Adding strictly correlated electrons to 8 sites of a triangular lattice

A finite lattice model has any number of electrons, at most one per site. Along two unit vectors at 60°, the sites are A (1,0), B (0,1), C (1,1), D (2,1), E (6,0), F (6,1), G (7,1), H (6,2):

   A         E
  B C D       F G
               H

The gate-screened pair energy 120(1/r − 1/√(r² + 4)) is rounded to w = 66, 24, 18, 4, 3, 2, 2, 1, 1, 1, 1, 1 at squared distances r² = 1, 3, 4, 13, 16, 21, 25, 31, 36, 39, 43, 49. For 0 ≤ x ≤ 1 the mean occupations are ρ = A 0.8, B 0.8, C 0.8, D 0.7, E x, F 0.2, G 0.3, H x. A plan is a mixture of configurations (lists of occupied sites) with these means, and V(x) is the least mean repulsion of any plan.

The pair energies are
   B  C  D E  F  G  H
A 66 66 24 2  1  1  1
B    66 18 1  1  1  1
C       66 2  2  1  1
D          4  3  2  2
E            66 24 18
F               66 66
G                  66

Lower bounds. For a potential u on the sites, let c be the least of repulsion minus summed u over the 256 configurations. Averaging over a plan gives V(x) ≥ c + Σ u_i ρ_i(x), a line of slope u_E + u_H. Each u below is optimal at the stated x, and a configuration that attains c is in brackets.
1. At x = 0, u = (156, 150, 198, 109, 6, 5, 4, 4) has c = 306 − 613 = −307 (ABCD) and Σuρ = 481.7 + 10x, so V ≥ 174.7 + 10x.
2. At x = 1, u = (159, 152, 201, 115, 97, 137, 94, 88) has c = 344 − 818 = −474 (ABCDEG) and Σuρ = 545.7 + 185x, so V ≥ 71.7 + 185x.
3. Lines 1 and 2 cross at x ≈ 0.59, where u = (158, 151, 200, 113, 32, 72, 70, 64) has c = 313 − 694 = −381 (ABCDF) and Σuρ = 521.7 + 96x, so V ≥ 140.7 + 96x.
4. Lines 1 and 3 cross at x ≈ 0.40, where u = (157, 151, 199, 111, 24, 22, 21, 21) has c = 311 − 639 = −328 (ABCDG) and Σuρ = 494 + 45x, so V ≥ 166 + 45x.
5. Lines 2 and 3 cross at x ≈ 0.78, where u = (159, 152, 201, 114, 49, 89, 93, 87) has c = 344 − 768 = −424 (ABCDEG) and Σuρ = 535.1 + 136x, so V ≥ 111.1 + 136x.
6. Lines 1 and 4 cross at x ≈ 0.25, where u = (157, 151, 199, 110, 7, 6, 5, 5) has c = 311 − 622 = −311 (ABCDG) and Σuρ = 485.3 + 12x, so V ≥ 174.3 + 12x.
7. Lines 3 and 4 cross at x ≈ 0.50, where u = (157, 151, 199, 112, 25, 23, 22, 22) has c = 311 − 641 = −330 (ABCDG) and Σuρ = 495.2 + 47x, so V ≥ 165.2 + 47x.
8. Lines 3 and 5 cross at x = 0.74, where u = (159, 152, 201, 114, 33, 73, 77, 71) has c = 344 − 736 = −392 (ABCDEG) and Σuρ = 527.1 + 104x, so V ≥ 135.1 + 104x.
9. Lines 2 and 5 cross at x ≈ 0.80, where u = (159, 152, 201, 114, 96, 136, 93, 87) has c = 344 − 815 = −471 (ABCDEG) and Σuρ = 544.5 + 183x, so V ≥ 73.5 + 183x.
10. Lines 4 and 6 cross at x ≈ 0.25, where u = (157, 151, 199, 110, 23, 22, 21, 21) has c = 311 − 638 = −327 (ABCDG) and Σuρ = 493.3 + 44x, so V ≥ 166.3 + 44x.

Upper bounds. At both ends, and wherever the highest line changes, a plan attains it:
x = 0: 0.3 ABCG + 0.2 ABDF + 0.2 ACD + 0.2 BCD + 0.1 ABCD costs 0.3·201 + 0.2·113 + 0.2·156 + 0.2·150 + 0.1·306 = 174.7.
Lines 1 and 6, x = 0.4/2 = 0.2: 0.2 ABCE + 0.2 ABDF + 0.2 ACDG + 0.2 BCDH + 0.1 ABCD + 0.1 ABCG costs 0.2·203 + 0.2·113 + 0.2·160 + 0.2·154 + 0.1·306 + 0.1·201 = 176.7.
Lines 6 and 10, x = 8/32 = 0.25: 0.25 ABCE + 0.2 ABDF + 0.2 BCDH + 0.15 ACDG + 0.1 ABCDG + 0.05 ABCG + 0.05 ACDH costs 0.25·203 + 0.2·113 + 0.2·154 + 0.15·160 + 0.1·311 + 0.05·201 + 0.05·160 = 177.3.
Lines 10 and 4, x = 0.3: 0.2 ABCE + 0.2 ABDF + 0.2 ACDG + 0.2 BCDH + 0.1 ABCDG + 0.1 ABCEH costs 0.2·203 + 0.2·113 + 0.2·160 + 0.2·154 + 0.1·311 + 0.1·224 = 179.5.
Lines 4 and 7, x = 0.8/2 = 0.4: 0.3 ABCEH + 0.2 ABDF + 0.2 ACDG + 0.1 ABCDG + 0.1 BCDE + 0.1 BCDH costs 0.3·224 + 0.2·113 + 0.2·160 + 0.1·311 + 0.1·157 + 0.1·154 = 184.
Lines 7 and 3, x = 24.5/49 = 0.5: 0.3 ABCEH + 0.2 ABDF + 0.2 ACDG + 0.2 BCDEH + 0.1 ABCDG costs 0.3·224 + 0.2·113 + 0.2·160 + 0.2·179 + 0.1·311 = 188.7.
Lines 3 and 8, x = 5.6/8 = 0.7: 0.3 ABCEH + 0.2 ABDFG + 0.2 ACDEH + 0.2 BCDEH + 0.1 ABCDG costs 0.3·224 + 0.2·183 + 0.2·186 + 0.2·179 + 0.1·311 = 207.9.
Lines 8 and 5, x = 24/32 = 0.75: 0.3 ABCEH + 0.2 ABDFG + 0.2 ACDEH + 0.15 BCDEH + 0.05 ABCDEH + 0.05 ABCDGH + 0.05 BCDEG costs 0.3·224 + 0.2·183 + 0.2·186 + 0.15·179 + 0.05·338 + 0.05·382 + 0.05·185 = 213.1.
Lines 5 and 9, x = 37.6/47 = 0.8: 0.2 ABCEH + 0.2 ABDFG + 0.2 ACDEH + 0.2 BCDEH + 0.1 ABCDEH + 0.1 ABCEGH costs 0.2·224 + 0.2·183 + 0.2·186 + 0.2·179 + 0.1·338 + 0.1·317 = 219.9.
Lines 9 and 2, x = 1.8/2 = 0.9: 0.2 ABCEGH + 0.2 ACDEH + 0.2 BCDEH + 0.1 ABCDEH + 0.1 ABCEFH + 0.1 ABDEH + 0.1 ABDFG costs 0.2·317 + 0.2·186 + 0.2·179 + 0.1·338 + 0.1·360 + 0.1·137 + 0.1·183 = 238.2.
x = 1: 0.3 ABCEGH + 0.2 ABDEFH + 0.2 ACDEH + 0.2 BCDEH + 0.1 ABCDEH costs 0.3·317 + 0.2·274 + 0.2·186 + 0.2·179 + 0.1·338 = 256.7.
Mixing neighbouring plans attains it in between, so V is exact throughout. Its greatest sag below its end-to-end chord is 27, and relative to that the largest gap was 62% with 2 lines, 19% with 3, 5.2% with 4, 1.2% with 5 to 7, 0.71% with 8 and 0.18% with 9.

At a kink two potentials are optimal, so their difference stops a combination of counts n from fluctuating:
x | slope | in every optimal plan
0.2 | 10 → 12 | n(ABCDEFGH) = 4
0.25 | 12 → 44 | n(EFGH) = 1
0.3 | 44 → 45 | n(DE) = 1
0.4 | 45 → 47 | n(DEFGH) = 2
0.5 | 47 → 96 | 49n(F) + 48n(G) + 42n(H) + 7n(E) + n(ACD) = 51, and also n(EFG) = 1
0.7 | 96 → 104 | 7n(GH) + n(ABCDEF) = 11
0.75 | 104 → 136 | n(EFGH) = 2
0.8 | 136 → 183 | n(EF) = 1
0.9 | 183 → 185 | n(DEFGH) = 3
For any bias b between 47 and 96, V(x) − bx is least at x = 0.5. Of the slope's overall rise of 175, the kinks where the total number is sharp carry 2 at x = 0.2 (four electrons) and 8 at x = 0.7 (five electrons).